Pair binding on an octahedron in the repulsive Hubbard model, over a range of U

The six sites have one orbital each, and the 12 bonds are 1–2–3–4–5, 1–4, 1–5, 1–6, 2–5, 2–6, 3–5, 3–6 and 4–6. The Hamiltonian is H = −t Σ hᵢⱼ + U Σ nᵢ↑nᵢ↓, where hᵢⱼ = Σσ (c†ᵢσ cⱼσ + h.c.) hops along a bond. Here t = 1, so energies are in units of t.

E(N) is the lowest energy of this finite model with N electrons, and Δ = E(4) + E(2) − 2E(3) is negative when a pair binds. What is its sign throughout 4 ≤ U ≤ 12?

Lower bounds are rounded down, and intervals where Δ's sign is proved are rounded inwards. Percentages come from the printed intervals.

The one-electron levels are −4, 0 (three times) and 2 (twice), so three free electrons leave an open shell, with one in the three orbitals at 0. Values on a grid prove nothing in between, but each E is a minimum of functions linear in U, and so is concave. It therefore lies above the chord through any two lower bounds, between their points, and below the straight line ⟨H(U)⟩ of any one trial state, whose slope is that state's number of doubly occupied sites. The lower bounds below come from verified Cholesky factorizations (the numbers of multiplets are 36 for N = 2, 90 for N = 3 and 225 for N = 4; 0.3 s in all), and the lines from the lowest state at each point, rounded upwards.

U | E(2) ≥ | line above E(2) | E(3) ≥ | line above E(3) | E(4) ≥ | line above E(4)
4 | −7.5176 | −7.8612 + 0.086U | −7.0526 | −7.7021 + 0.1624U | −6.6244 | −7.5541 + 0.2325U
4.9 | −7.4452 | −7.8142 + 0.0754U | −6.9170 | −7.6015 + 0.1398U | −6.4303 | −7.411 + 0.2002U
6 | −7.3684 | −7.7563 + 0.0647U | −6.7762 | −7.4796 + 0.1173U | −6.2283 | −7.2381 + 0.1684U
8 | −7.2545 | −7.6551 + 0.0501U | −6.5735 | −7.2723 + 0.0874U | −5.9368 | −6.9437 + 0.1259U
10 | −7.1652 | −7.5626 + 0.0398U | −6.4204 | −7.0905 + 0.0671U | −5.7159 | −6.684 + 0.0969U
12 | −7.0936 | −7.4802 + 0.0323U | −6.3014 | −6.9346 + 0.0528U | −5.5439 | −6.4598 + 0.0764U

The lines above the mean of E(2) and E(4) from U = 10 and 12 meet at U ≈ 10.950, at a height of −6.3749. The rival chord, under E(3), is at −6.3639 there and clears both ends too, so Δ < 0 on that whole interval. The points were chosen one at a time, each near the middle of a long stretch that was still open. Using every interval's chords and the lines from its two ends, they decide this much:

point added | proved | share of the range left open
4 and 12 | Δ < 0 on (4, 4.27) and (11.59, 12) | 92%
8 | Δ < 0 on (4, 4.45), (7.32, 9.09) and (10.81, 12) | 57%
6 | Δ < 0 on (4, 4.85), (5, 9.09) and (10.81, 12) | 23%
10 | Δ < 0 on (4, 4.85) and (5, 12) | 1.9%
4.9 | Δ < 0 on (4, 12) | 0%

Repulsion alone thus binds a pair here: at U = 8, two copies of the cluster gain at least 0.0438 (in units of t) by holding 2 and 4 electrons instead of 3 each.